Heat-bath dynamics of sequences of 4 letters with forbidden neighbours

Each site of an infinite chain holds one of a, b, c, d. There may be no string cb, cd, da, db or dd. All allowed configurations have equal weight. At rate 1 each site is redrawn given all the others. Bound the generator's gap Δ in equilibrium.

All bounds are rounded outwards (lower ones down, upper ones up). The percentage width comes from the printed bounds.

Minus the generator is H = Σhᵢ, with projectors hᵢ = 1 − (conditional average over site i). In each context, with a dot for that site, the odds of a:b:c:d are
1:1:1:0 in a·a b·a
1:1:0:0 in a·b a·d b·b b·d
1:1:1:1 in a·c b·c
1:0:1:0 in c·a c·c
Elsewhere its value is forced.
The moves connect all fillings of 3 or more sites, so only constants are invariant.

H² is H plus anticommutators, and only nearby ones can be negative. They obey {hᵢ,hⱼ} ≥ −c(hᵢ + hⱼ), with c the largest canonical correlation below 1 between the two sites, given the rest. The leading cases, one for each nonzero value:
context | joint weights | c²
a··a | [[1,1,1,0], [1,1,1,0], [1,0,1,0], [0,0,1,0]] | 72x² − 19x + 1 = 0, x = (19 + √73)/144
a··b | [[1,1,0,0], [1,1,0,0], [1,0,0,0], [0,0,0,0]] | 1/6
a··c | [[1,1,1,1], [1,1,1,1], [1,0,1,0], [0,0,1,0]] | (12x − 1)(4x − 1) = 0, x = 1/4
So c ≤ 1/2: H² ≥ (1 − 2c)H just fails.

The transfer matrix on a, b, c, d is [[1,1,1,1], [1,1,1,1], [1,0,1,0], [0,0,1,0]]. From x(x³ − 3x² + x − 1) = 0 its top eigenvalue is 2.769, with left vector (1, 0.5652, 1.204, 0.5652) and right (1, 1, 0.5652, 0.2041). Unrounded, these give P(aa) = 0.15294, P(ab) = 0.15294, P(ac) = 0.08644, P(ad) = 0.03121, P(ba) = 0.08644, P(bb) = 0.08644, P(bc) = 0.04886, P(bd) = 0.01764, P(ca) = 0.18415, P(cc) = 0.10408, P(dc) = 0.04886.

Upper bounds. A test function Σₓe^(ikx)uₓ gives Δ ≤ f/S, its Dirichlet form over its variance, per site. Below, [w] is 1 where the string w occurs and 0 elsewhere. For u = [b] − [c] at k = 0, f sums probability × rate × |change|² over one direction of each move that contributes: (b→a)a 0.08644 × 1/3 × 1; (b→a)b 0.08644 × 1/2 × 1; (b→a)c 0.04886 × 1/4 × 1; (b→a)d 0.01764 × 1/2 × 1; (d→b) 0.04886 × 1/4 × 1; (d→c) 0.04886 × 1/4 × 1; a(c→a)a 0.05523 × 1/3 × 1; a(c→a)c 0.03121 × 1/4 × 1; a(c→b)a 0.05523 × 1/3 × 4; a(c→b)c 0.03121 × 1/4 × 4; b(c→a)a 0.03121 × 1/3 × 1; b(c→a)c 0.01764 × 1/4 × 1; b(c→b)a 0.03121 × 1/3 × 4; b(c→b)c 0.01764 × 1/4 × 4; c(c→a) 0.1041 × 1/2 × 1. S is the Fourier sum of the covariances at all distances, and both come from unrounded values. The best few distinct bounds from each length of string, with k the best multiple of π/2 or π/3 for each u:
u | mean | covariance at distance 0, 1, … | k | S | f | Δ ≤
[b] | 0.239 | 0.182, 0.0291, 0.00513 | 0 | 0.2481 | 0.1463 | 0.590
[c] | 0.288 | 0.205, 0.0210, −0.00791 | π/3 | 0.237 | 0.146 | 0.617
[b] − [c] | −0.0489 | 0.525, 0.139, −0.00186 | 0 | 0.7863 | 0.3747 | 0.477
[b] − [d] | 0.191 | 0.252, 0.0325, 0.0134 | 0 | 0.3415 | 0.2074 | 0.608
[ca] | 0.184 | 0.150, −0.0339, −0.00990 | π/2 | 0.17115 | 0.14292 | 0.836
[dc] | 0.0489 | 0.0465, −0.00239, −0.00239 | π/2 | 0.05146 | 0.03664 | 0.713
Optimizing u on 2, 3, 4, 5 sites (7, 19, 53, 147 parameters, 0.1 s) gives Δ ≤ 0.3986, 0.3934, 0.3928, 0.3928 at k = 19π/48.

Lower bounds. Let εₘ be the least nonzero level of m consecutive terms with the worst fixed boundary. Terms more than 1 apart commute, so their products are ≥ 0, and ‖h‖ ≤ 1. Squaring the block and adding its translates, as Knabe did, then gives Δ ≥ (mεₘ − 1)/(m − 1). Gosset and Mozgunov's weights j(m + 1 − j) on the terms give (35/32)(ε₅ − 1/7) at m = 5. A semidefinite program also finds a γ for which H² − γH splits into positive m-term pieces and positive distant products, so Δ ≥ γ.
m | largest matrix | εₘ ≥ | that boundary | Knabe | Gosset–Mozgunov | unknowns in the program | γ | seconds
2 | 11 | 1/2 | a…c | none | none | 24 | 0.308 | 0.07
3 | 30 | 0.3984 | a…c | 0.0976 | 0.136 | 255 | 0.3829 | 0.1
4 | 83 | 0.4006 | a…c | 0.2008 | 0.238 | 2148 | 0.3914 | 4
5 | 230 | 0.3988 | a…c | 0.2485 | 0.279 | – | not run | 0.2

So 0.3914 ≤ Δ ≤ 0.3928, a width of 0.36% of the upper bound.